A band-filling lower bound for the infinite-U Hubbard model on the checkerboard lattice at n = 1/2

Spin-½ electrons move on an infinite two-dimensional lattice with sites A and B in each cell, and the operators c are projected so that no site is doubly occupied. Each cell's bonds, with the far end's cell offset in brackets, are of two types:
  α (sides): A–B, A–B(1,0), B–A(0,1), A–B(1,−1)
  β (diagonals): A–A(1,0), B–B(0,1)
Each site has six bonds.

  H = −Σ_bonds t T_ij,

with T_ij = Σ_σ (c†_iσ c_jσ + h.c.) and n_i = n_i↑ + n_i↓. Here t = 1. There are n = 1/2 electrons per site, or 1 per cell, and e is the ground-state energy per site. How well does Pauli's principle for the projected operators bound e?

Bounds are rounded outwards (lower ones down, upper ones up), and a tiny safety margin can shift even round values. Gaps and percentages come from the printed numbers.

All sites are equivalent, so a ground state averaged over lattice symmetries and spin rotations has ⟨n_iσ⟩ = 1/4. The projected operators obey {c_iσ, c†_jσ} = δ_ij (1 − n_i,−σ), so a level ε of the hopping matrix holds at most 3/4 of an electron of each spin. For any μ,
  e ≥ 0.5μ + 2 avg f(ε), with f = min(0, τ) and τ = (3/4)(ε − μ),
where avg is the mean over the levels.

At wave vector k the levels solve ε² + (2 cos k₁ + 2 cos k₂)ε − 4 − 4 cos k₁ − 4 cos k₂ = 0. Let w sum the products of t over the walks of j steps from A to each site. By j:
    1: 1 on A(−1,0), B(0,−1), B, B(1,−1), A(1,0), B(1,0). Σw² = 6.
    2: 6 on A; 2 on 8 sites; 1 on 14 sites. Σw² = 82.
    3: 14 on 4 sites; 13 on A(−1,0), A(1,0); 12 on A; 8 on A(0,−1), A(0,1); 6 on 4 sites; 5 on 8 sites; 4 on A(−2,0), A(2,0); 2 on 10 sites; 1 on 14 sites. Σw² = 1824.
    4: 82 on A; 58 on 4 sites; 54 on A(−1,0), A(1,0); 50 on A(0,−1), A(0,1); 36 on 4 sites; 32 on 8 sites; 26 on A(−2,0), A(2,0); 14 on 10 sites; 10 on 4 sites; 8 on 8 sites; 6 on A(−3,0), A(3,0); 3 on 16 sites; 2 on A(0,−3), A(0,3); 1 on 14 sites. Σw² = 48850.
    5: 340 on A; 312 on 4 sites; 288 on A(−1,0), A(1,0); 252 on A(0,−1), A(0,1); 200 on 4 sites; 176 on 8 sites; 140 on A(−2,0), A(2,0); 100 on A(0,−2), A(0,2); 98 on 4 sites; 96 on 4 sites; 74 on 4 sites; 60 on 8 sites; 45 on A(−3,0), A(3,0); 30 on 4 sites; 28 on 8 sites; 26 on 4 sites; 20 on A(0,−3), A(0,3); 14 on 4 sites; 11 on 8 sites; 8 on A(−4,0), A(4,0); 6 on 8 sites; 4 on 16 sites; 2 on A(0,−4), A(0,4); 1 on 14 sites. Σw² = 1410736.
The moment M_j = avg ε^j is (−1)^j w at the start, and M_2j = Σw². These and longer walks give M_1 = 0, M_2 = 6, M_3 = −12, M_4 = 82, M_5 = −340, M_6 = 1824, M_7 = −9184 and M_8 = 48850.

A site's |t| add up to 6, so x = ε/6 lies in [−1, 1], and any polynomial p(x) ≤ f there gives a bound. It suffices that p ≤ 0 and p ≤ τ, which exact root isolation confirms. The mean of x^j is M_j/6^j, shown rounded where it is long.
  μ = −0.9: τ = 0.75ε + 0.675, p = −2.587x² + 1.474x − 0.21, and −0.45 + 2(−0.21 − 2.587 × 1/6) gives e ≥ −1.7324.
  μ = −0.6: τ = 0.75ε + 0.45, p = 1.495x⁴ + 0.416x³ − 3.311x² + 1.609x − 0.21, and −0.3 + 2(−0.21 − 3.311 × 1/6 + 0.416 × (−1/18) + 1.495 × 41/648) gives e ≥ −1.6808.
  μ = −1.2: τ = 0.75ε + 0.9, p = −14.137x⁶ − 19.465x⁵ + 2.596x⁴ + 8.639x³ − 2.891x² + 0.221x − 0.005, and −0.6 + 2(−0.005 − 2.891 × 1/6 + 8.639 × (−1/18) + 2.596 × 41/648 − 19.465 × (−0.043724) − 14.137 × 19/486) gives e ≥ −1.6083.
For the last, with each entry rounded from its exact value:
ε | τ | f | p
−6 | −3.600 | −3.600 | −3.832
−4.5 | −2.475 | −2.475 | −2.517
−3 | −1.350 | −1.350 | −1.368
−1.5 | −0.225 | −0.225 | −0.350
0 | 0.900 | 0 | −0.005
1.5 | 2.025 | 0 | −0.008
3 | 3.150 | 0 | −0.204
4.5 | 4.275 | 0 | −4.135
6 | 5.400 | 0 | −25.042

Upper bounds come from trial states. Uncorrelated sites, filled at random, have energy 0. A Fermi sea with one fixed spin direction on each site (a net spin of 0.25 per site) gives e ≤ −0.9999. Separate strips holding 5/6 of the bonds, in matrix-product states of bond dimension 120, give e ≤ −1.1272. A gap is the distance from a lower bound to −1.1272, relative to the energy 1.1272 gained over the uncorrelated sites.

Higher degrees use longer walks:
highest degree allowed | μ | lower bound | gap | seconds
2 | −0.9 | −1.7324 | 54% | 0.1
4 | −0.6 | −1.6808 | 49% | <0.1
6 | −1.2 | −1.6083 | 43% | 0.1
8 | −1.02 | −1.5917 | 41% | 0.1
12 | −1.2 | −1.5794 | 40% | 0.2
16 | −1.16 | −1.5734 | 40% | 0.5
24 | −1.16 | −1.5684 | 39% | 0.6

Without the projection, the degree-24 bound on the free band is −1.8222, a gap of 62%. The table's last row closes 37% of that.

Anderson's bound instead spreads one cell of H − μN over equivalent terms of an operator h on the sites A01 A02 B10 A11 B11 A12, numbered from 1, and takes its lowest level over all particle numbers. Sites are named by position, so B10 is site B of cell (1,0). The best weights, at μ = 0.72, round to
  h = −0.03(T_13 + T_34)/2 − 1.97(T_15 + T_45)/2 − 2(T_25 + T_56)/2 − 0.02 T_14 + 0.01 T_26 − 1.99 T_35 − 0.36(n_1 + n_4)/2 − 0.3(n_2 + n_6)/2 − 0.48 n_3 − 0.3 n_5.
With 0, 1, 2, … electrons the lowest levels are about 0.00, −3.14, −3.996, −4.003, −4.000, −3.95, −1.44. The proved minimum gives e ≥ [−4.0030 + 0.72]/2 = −1.6415.
Below, n varies, and new upper bounds are from mean-field states.
n | no projection | degree 24 | cluster | upper bound
1/8 | −0.6609 | −0.6553 | −0.7501 | −0.5781
1/4 | −1.1618 | −1.1204 | −1.3201 | −0.9052
1/2 | −1.8222 | −1.5684 | −1.6415 | −1.1272
3/4 | −2.1629 | −1.0068 | −1.0001 | −0.4999
7/8 | −2.1623 | −0.5086 | −0.5001 | −0.2499
The cluster beats the degree-24 bound at n = 3/4 and 7/8.

Result: −1.5684 ≤ e ≤ −1.1272, a gap of 39%. The lower bound comes from band filling at degree 24, by a separate certificate that is not shown. The best mean-field energy found, −0.9999, is too high by 0.1273 to 0.5685.